Replacing the long-range repulsion in an acyclic C₉H₁₁ radical by a short-range lower bound

The molecule is C₉H₁₁, with the SMILES [CH2]C(=C)C(C=C)=CC=C. Its nine carbons, numbered in that order, have one π orbital each, and the eight bonds are 1–2–3, 4–5–6, 7–8–9, 2–4 and 4–7. The Hamiltonian is H = −t Σ hᵢⱼ + U Σ nᵢ↑nᵢ↓ + Σ Vᵢⱼ(nᵢ − 1)(nⱼ − 1), where hᵢⱼ = Σσ (c†ᵢσ cⱼσ + h.c.) hops along a bond. Here t = 2.4 eV and U = 8 eV. The geometry is idealized as flat, with bonds of 1.4 Å and 120° angles; 1–2–4–5, 7–4–5–6, 2–4–7–8 and 4–7–8–9 are trans. The last sum has each pair of atoms once. At r Å apart, Vᵢⱼ is the screened form U/(2√(1 + 0.6117r²)) rounded to 0.01 eV, which at the shortest distances gives 2.70 eV at 1.40 Å, 1.87 eV at 2.42 Å and 1.66 eV at 2.80 Å.

E₀ is the lowest energy of this finite Pariser–Parr–Pople model with nine π electrons. How much of the repulsion can a short-range model keep, while staying below it as an operator?

Bounds are rounded outwards (lower ones down, upper ones up), and the uniform repulsion W is rounded down. Errors come from the printed numbers.

Up to one-body terms the repulsion is ½Σᵢⱼ Vᵢⱼnᵢnⱼ, with Vᵢᵢ = U. Some of its rows are:
atom 1: 8.00, 2.70, 1.87, 1.87, 1.31, 1.16, 1.66, 1.16, 0.98
atom 2: 2.70, 8.00, 2.70, 2.70, 1.87, 1.66, 1.87, 1.31, 1.02
atom 3: 1.87, 2.70, 8.00, 1.87, 1.66, 1.87, 1.31, 1.02, 0.82
atom 4: 1.87, 2.70, 1.87, 8.00, 2.70, 1.87, 2.70, 1.87, 1.31
atom 5: 1.31, 1.87, 1.66, 2.70, 8.00, 2.70, 1.87, 1.66, 1.16
atom 6: 1.16, 1.66, 1.87, 1.87, 2.70, 8.00, 1.31, 1.16, 0.89
atom 7: 1.66, 1.87, 1.31, 2.70, 1.87, 1.31, 8.00, 2.70, 1.87
atom 8: 1.16, 1.31, 1.02, 1.87, 1.66, 1.16, 2.70, 8.00, 2.70

Put xᵢ = nᵢ − 1, so that Σxᵢ = 0; all eigenvalues below are on such neutral vectors. If V − W is positive semidefinite on them, dropping ½x·(V − W)x can only lower the energy. This is Onsager's argument, and it leaves the repulsion W and a one-body potential. The simpler model's ground state, tried in the full H, also gives an upper bound. A uniform on-site W can be as large as V's least eigenvalue, 4.642 eV, whose charge pattern is (0.19, −0.50, 0.14, 0.63, −0.34, 0.11, −0.36, 0.20, −0.06). With W = 4.64 eV, the dropped term's mean in H's numerical ground state is spread over V's eigenvectors as follows.

eigenvalue v | ⟨x²⟩ along it | ½(v − 4.64)⟨x²⟩
4.642 | 0.5437 | 0.001
4.931 | 0.4863 | 0.071
5.071 | 0.4787 | 0.103
5.449 | 0.4295 | 0.174
5.908 | 0.2156 | 0.137
6.732 | 0.2251 | 0.235
7.841 | 0.0712 | 0.114
9.458 | 0.0669 | 0.161

A small semidefinite program then chooses, for each of three ranges, a W that is positive semidefinite on neutral vectors and makes that mean nearly least, and V − W ⪰ 0 is checked exactly after rounding. The table has each entry where some W isn't 0.

atom or pair | V | W on-site | W up to one bond | W up to two bonds
1 | 8.00 | 5.38 | 5.79 | 6.34
2 | 8.00 | 4.38 | 5.45 | 6.41
3 | 8.00 | 5.57 | 5.72 | 6.36
4 | 8.00 | 4.27 | 5.41 | 5.94
5 | 8.00 | 4.79 | 5.68 | 5.87
6 | 8.00 | 5.23 | 5.79 | 5.72
7 | 8.00 | 5.18 | 5.54 | 6.04
8 | 8.00 | 3.98 | 5.51 | 6.43
9 | 8.00 | 6.15 | 6.19 | 7.41
1–2 | 2.70 | 0 | 0.44 | 1.25
2–3 | 2.70 | 0 | 0.60 | 1.18
2–4 | 2.70 | 0 | 0.39 | 0.93
4–5 | 2.70 | 0 | 0.40 | 0.74
4–7 | 2.70 | 0 | 0.50 | 0.75
5–6 | 2.70 | 0 | 0.66 | 0.72
7–8 | 2.70 | 0 | 0.39 | 1.04
8–9 | 2.70 | 0 | 0.70 | 1.73
1–3 | 1.87 | 0 | 0 | 0.62
1–4 | 1.87 | 0 | 0 | 0.20
2–5 | 1.87 | 0 | 0 | 0.17
2–7 | 1.87 | 0 | 0 | 0.27
3–4 | 1.87 | 0 | 0 | 0.27
4–6 | 1.87 | 0 | 0 | 0.16
4–8 | 1.87 | 0 | 0 | 0.15
5–7 | 1.87 | 0 | 0 | 0.16
7–9 | 1.87 | 0 | 0 | 0.63

Each interacting model's energy is certified by Barta's inequality in Lieb's cone of spin-reflection-positive states, in about 0.04 s. The best determinant found gives −13.711 eV, which is 1.572 eV above the last row's upper bound. Errors are measured from that bound, as shares of this correlation energy.

W | largest eigenvalue of V − W | dropped term's mean in H's state | Σ⟨nᵢ↑nᵢ↓⟩ in the simpler model | E₀ ≥ | E₀ ≤ | lower bound's error
none (Hartree) | 9.46 | 6.835 | 2.12 | −24.478 | −12.746 | 585%
uniform on-site | 4.82 | 0.996 | 1.39 | −16.360 | −15.192 | 69%
on-site | 4.51 | 0.678 | 1.34 | −16.010 | −15.228 | 46%
up to one bond | 2.97 | 0.341 | 1.30 | −15.639 | −15.268 | 23%
up to two bonds | 1.50 | 0.191 | 1.28 | −15.480 | −15.277 | 13%
all of V | 0.00 | 0.000 | 1.26 | −15.284 | −15.283 | –

Cutting V off in the fluctuations x, while keeping the one-body potential, isn't safe. Taking U alone or U and the bonds' Vᵢⱼ as W leaves least eigenvalues of −3.36 and −3.66 eV in V − W, and gives energies of about −12.462 and −15.141 eV, both above E₀.